NO¹⁴⁺ at a bond length of 6, lowest δ state: a lower bound from the local energy, built term by term

An electron moves around two fixed nuclei on the z axis: A, of charge 8, at z = −3, and B, of charge 7, at z = 3. Its distances are a from A and b from B. E is the lowest level with angular momentum 2 about the z axis. In atomic units, without the constant Coulomb energy between A and B,
  H = −∇²/2 + V, with V = −8/a − 7/b.
A large variational calculation gives E ≈ −4.71022 (computed), and the continuum for this symmetry starts at 0. The task is to prove a lower bound without a basis set.

Use the prolate spheroidal coordinates λ = (a + b)/6 and μ = (a − b)/6, and let p = λ² − μ², so that λ ≥ 1, −1 ≤ μ ≤ 1 and V = μ/(3p) − 5λ/p. The lowest state is unique and has no nodes beyond those that its symmetry forces, so it is χ times a function of λ and μ, where χ = (x + iy)². As ∇²χ = 0, ∇²(χf) = χΔf, where Δf = ∇²f + 2∇χ·∇f/χ. Then
  |∇λ|² = (λ² − 1)/(9p), |∇μ|² = (1 − μ²)/(9p), ∇λ·∇μ = 0, Δλ = 2λ/(3p), Δμ = −2μ/(3p).

The local energy of φ = χ exp(−S) is
  W = Hφ/φ = V + ΔS/2 − |∇S|²/2.
For any state ψ of this form, integration by parts gives ⟨ψ|H − W|ψ⟩ = ∫|∇ψ − ψ∇φ/φ|²/2 ≥ 0, so E ≥ inf W (Barta's inequality). Here S must be finite inside the region. It may have cusps, but no kink across a surface, which would add a delta function to W. W is concave in the coefficients of S, so optimizing them is a convex problem with one constraint for each configuration, and only a few constraints are active. Adding a multiple of f to S changes W at the rate Δf/2 − ∇S·∇f. It can raise the best bound by at most its coefficient times the sum of these rates, weighted by the active constraints' Lagrange multipliers. Limits are for ε → 0⁺. Where W diverges, the constraint is that its leading coefficient is not negative, and the rates are those of that coefficient. The rates use the printed coefficients. Multipliers and optimized values are only computed. The multipliers add up to 1, apart from those where W diverges, and negligible ones are left out. “Proved” means that W ≥ the bound, with its denominators cleared, was verified rigorously for all configurations by Bernstein subdivision. Proved bounds are rounded down, and the gaps and their percentages come from the bounds and E as printed.

Start with S = αλ + βμ, for which
  W = −α²(λ² − 1)/(18p) − β²(1 − μ²)/(18p) + (α − 15)λ/(3p) + (1 − β)μ/(3p).
With β = 1 and α = 15, E ≥ −12.5 is proved, which leaves a gap of 7.8 to the computed E.
At the optimum, the active constraints are:
  (1) λ = 1.5, μ = 1 (on the axis, 1.5 from B): W = −α²/18 + 2α/5 − 4β/15 − 86/15, multiplier 1
  (2) λ = 1, μ = ε − 1 (at A): εW → α/6 + β/6 − 8/3, multiplier 4.6
  (3) λ = 1 + ε, μ = 1 (at B): εW → α/6 − β/6 − 7/3, multiplier 3
Constraint (1) lies on μ = 1, where
  W = −α²/18 + (1 − β)/(3(λ² − 1)) + (α − 15)λ/(3(λ² − 1)).

Each new term comes from a scan of simple ones, with constants sized from the variational wave function. Every candidate in turn is added, with all the coefficients roughly optimized, and one is picked by how much of the gap it closes, with a penalty for a long Δf. The other candidates shown are sampled afterwards, favouring those that gain, but leaving out any that beat it or nearly tie. Pairs of the candidates shown are tried too, though some may be skipped. A pair is kept only if it looks clearly better than those tried that include the term picked and have no tiny coefficient. The search also tries dropping a term that it added earlier, or changing any constant in it. These tries are reported only when they are adopted.

Round 1. About 30 candidates are tried for a term γf, including these:
  f = μ⁶, Δf = 2(5μ⁴ − 11μ⁶)/(3p).
  f = ln(λ² + μ²), Δf = 2(2 + 5λ² + 5μ²)/(9(λ² + μ²)²).
  f = λμ, Δf = 0.
  f = ln(1.5 − μ), Δf = (6μ/(1.5 − μ) − (1 − μ²)/(1.5 − μ)²)/(9p).
  f = μ²/λ, Δf = 2(1/λ − μ²/λ³ − 9μ²/λ)/(9p).
With all the coefficients optimized again:
  f | rates at (1), (2), (3) | weighted sum | best γ | bound
  μ⁶ | −1.6, −1, −1 | −9.2 | −1.9 | −5.41
  ln(λ² + μ²) | −1.3, 0, 0 | −1.3 | no gain (meaning under about 1% of what is left to gain)
  λμ | −1.7, 0, 0 | −1.7 | no gain
  ln(1.5 − μ) | 0.53, −0.067, 0.33 | 1.2 | 12 | −4.76
  μ²/λ | 0.24, −0.5, −0.5 | −3.6 | −4.7 | −5.04
Keep ln(1.5 − μ), so that S = αλ + βμ + γ ln(1.5 − μ).
With γ = 12.3, β = 12.96 and α = 8.3, E ≥ −4.76 is proved, which leaves a gap of 0.050.
At the optimum, the active constraints are:
  (1) λ = 1.197, μ = −0.83 (1.1 from A): multiplier 0.94
  (2) λ = 1.196, μ = 0.82 (1.1 from B): multiplier 0.06

Round 2. About 25 candidates are tried for a term δf, including these:
  f = μ²/(0.2 + μ²), Δf = (2(1 − 7μ²)/(0.2 + μ²) + 2(11μ⁴ − 5μ²)/(0.2 + μ²)² + 8(μ⁴ − μ⁶)/(0.2 + μ²)³)/(9p).
  f = μ⁶.
  f = ln(λ² + μ²).
  f = λ², Δf = 2(7λ² − 1)/(9p). It makes ε²W → −2δ²/9 at λ = 1/ε + 1, μ = 0, so δ = 0.
  f = μ²/(0.5 + μ²), Δf = 4(1 − 13μ² − 6μ⁴)/(9(1 + 2μ²)³(λ² − μ²)).
With all the coefficients optimized again:
  f | rates at (1), (2) | weighted sum | best δ | bound
  μ²/(0.2 + μ²) | −0.031, −0.076 | −0.034 | −0.73 | −4.736
  μ⁶ | 0.30, 0.071 | 0.29 | 0.062 | −4.742
  ln(λ² + μ²) | −0.015, −0.089 | −0.019 | −0.62 | −4.751
  μ²/(0.5 + μ²) | −0.030, −0.091 | −0.034 | −1.1 | −4.727
Keep μ²/(0.5 + μ²), so that S = αλ + βμ + γ ln(1.5 − μ) + δμ²/(0.5 + μ²).
With δ = −1.2, γ = 11, β = 11.739 and α = 8.26, E ≥ −4.727 is proved, which leaves a gap of 0.017.
At the optimum, the active constraints are:
  (1) λ = 1.198, μ = −0.86 (1.0 from A): multiplier 0.759
  (2) λ = 1.198, μ = −0.58 (1.9 from A): multiplier 0.24
  (3) λ = 1.198, μ = 0.84 (1.1 from B): multiplier 0.001

Round 3. About 25 candidates are tried for a term ηf, including these:
  f = μ/λ, Δf = −2(μ/λ³ + 5μ/λ)/(9p).
  f = ln(0.5 + λ), Δf = (6λ/(0.5 + λ) − (λ² − 1)/(0.5 + λ)²)/(9p).
  f = λ². It makes ε²W → −2η²/9 at λ = 1/ε + 1, μ = 0, so η = 0.
  f = ln(1 + λ + μ), Δf = (6(λ − μ)/(1 + λ + μ) + (μ² − λ²)/(1 + λ + μ)²)/(9p).
  f = ln(1.2 + μ), Δf = ((μ² − 1)/(1.2 + μ)² − 6μ/(1.2 + μ))/(9p).
  f = λμ.
With all the coefficients optimized again:
  f | rates at (1), (2), (3) | weighted sum | best η | bound
  μ/λ | 0.040, −0.29, −0.078 | −0.039 | −0.22 | −4.7219
  ln(0.5 + λ) | −0.012, −0.0077, −0.012 | −0.011 | −1.3 | −4.7119
  ln(1 + λ + μ) | 0.036, −0.22, −0.049 | −0.026 | −0.24 | −4.7231
  ln(1.2 + μ) | 0.084, −0.61, −0.070 | −0.083 | −0.0098 | −4.7262
  λμ | 0.108, −0.388, −0.158 | −0.011 | no gain
Keep ln(0.5 + λ), so that S = αλ + βμ + γ ln(1.5 − μ) + δμ²/(0.5 + μ²) + η ln(0.5 + λ).
With η = −1.34, δ = −1.12, γ = 10.5, β = 11.5548 and α = 9.0554, E ≥ −4.71192 is proved, which leaves a gap of 0.0017.
At the optimum, the active constraints are:
  (1) λ = 1.253, μ = −0.86 (1.2 from A): multiplier 0.638
  (2) λ = 1.253, μ = −0.58 (2.0 from A): multiplier 0.27
  (3) λ = 1, μ = −0.86 (between A and B, 0.42 from A): multiplier 0.09
  (4) λ = 1.257, μ = 0.84 (1.3 from B): multiplier 0.002
Constraint (3) lies on λ = 1, where
  W = (3α + 2η − 45)/(9(1 − μ²)) + (1 − β)μ/(3(1 − μ²)) − 2δμ²/(3(1 − μ²)(0.5 + μ²)) + 2δμ⁴/(3(1 − μ²)(0.5 + μ²)²) + 2γμ/(3(1 − μ²)(3 − 2μ)) + δ/(9(0.5 + μ²)) − 5δμ²/(9(0.5 + μ²)²) + 4δμ⁴/(9(0.5 + μ²)³) − 2γ/(9(3 − 2μ)²) − (β + 2δμ/(0.5 + μ²) − 2δμ³/(0.5 + μ²)² − 2γ/(3 − 2μ))²/18.

Round 4. About 19 candidates are tried for a term ζf, including these:
  f = ln(0.2 + λ + μ), Δf = (6(λ − μ)/(0.2 + λ + μ) + (μ² − λ²)/(0.2 + λ + μ)²)/(9p).
  f = μ⁶.
  f = ln(3 + λ² − μ²), Δf = (4(λ² − μ² − λ⁴ + μ⁴)/(3 + λ² − μ²)² − 2(2 − 7λ² − 7μ²)/(3 + λ² − μ²))/(9p).
  f = 1/λ², Δf = −2(1/λ⁴ + 1/λ²)/(3p).
One more from the sample is left out, because its weighted sum of rates is unreliable.
With all the coefficients optimized again:
  f | rates at (1), (2), (3), (4) | weighted sum | best ζ | bound
  ln(0.2 + λ + μ) | −0.25, −0.50, 4.0, −0.13 | 0.065 | no gain
  μ⁶ | 0.072, 0.21, 0.23, −0.055 | 0.12 | 0.0073 | −4.71141
  ln(3 + λ² − μ²) | −0.0596, −0.144, 0.863, −0.0376 | 0.00069 | no gain
  1/λ² | 0.224, 0.151, −2.56, 0.222 | −0.046 | −0.013 | −4.71158
Keep μ⁶, so that S = αλ + βμ + γ ln(1.5 − μ) + δμ²/(0.5 + μ²) + η ln(0.5 + λ) + ζμ⁶.
With ζ = 0.007, η = −1.34, δ = −1.05, γ = 10.63, β = 11.6672 and α = 9.055, E ≥ −4.71148 is proved, which leaves a gap of 0.0013.
At the optimum, the active constraints are:
  (1) λ = 1.253, μ = −0.89 (1.1 from A): multiplier 0.691
  (2) λ = 1, μ = −0.67 (between A and B, 0.99 from A): multiplier 0.18
  (3) λ = 1.255, μ = −0.67 (1.8 from A): multiplier 0.12
  (4) λ = 1.25, μ = −1 (on the axis, 0.75 from A): multiplier 0.008
  (5) λ = 1.248, μ = 0.84 (1.2 from B): multiplier 0.001
Constraint (4) lies on μ = −1, where
  W = ηλ/(3(0.5 + λ)(λ² − 1)) − η/(18(0.5 + λ)²) + (45β − 18γ − 20δ − 270ζ − 45)/(135(λ² − 1)) + (α − 15)λ/(3(λ² − 1)) − (α + η/(0.5 + λ))²/18.

Round 5. About 14 candidates are tried for a term κf, including these:
  f = 1/λ².
  f = ln(3 + λ² − μ²).
  f = ln(λ² + μ²).
  f = ln(1 + λ + μ).
With all the coefficients optimized again:
  f | rates at (1), (2), (3), (4), (5) | weighted sum | best κ | bound
  1/λ² | 0.24, −1.2, 0.17, 0.32, 0.21 | −0.027 | −0.013 | −4.71110
  ln(3 + λ² − μ²) | −0.028, 0.14, −0.14, 0.21, −0.025 | −0.0093 | no gain
  ln(λ² + μ²) | −0.268, 1.26, 0.0169, −0.648, −0.233 | 0.038 | no gain
  ln(1 + λ + μ) | −0.020, 0.098, −0.22, 0.29, −0.087 | −0.020 | no gain
Keep 1/λ², so that S = αλ + βμ + γ ln(1.5 − μ) + δμ²/(0.5 + μ²) + η ln(0.5 + λ) + ζμ⁶ + κ/λ².
With κ = −0.013, ζ = 0.007, η = −1.47, δ = −1.06, γ = 10.66, β = 11.6736 and α = 9.1162, E ≥ −4.71112 is proved, which leaves a gap of 0.00090.

In all, S = 9.1162λ + 11.6736μ + 10.66 ln(1.5 − μ) − 1.06μ²/(0.5 + μ²) − 1.47 ln(0.5 + λ) + 0.007μ⁶ − 0.013/λ²
gives E ≥ −4.71112. The gap is 0.012% of the first one, and 0.019% of the binding energy. Optimized, all the terms give −4.71110, and leaving out one that was added earlier would give:
  without ln(1.5 − μ): −4.890
  without μ²/(0.5 + μ²): −4.7269
  without ln(0.5 + λ): −4.7150
  without μ⁶: −4.71158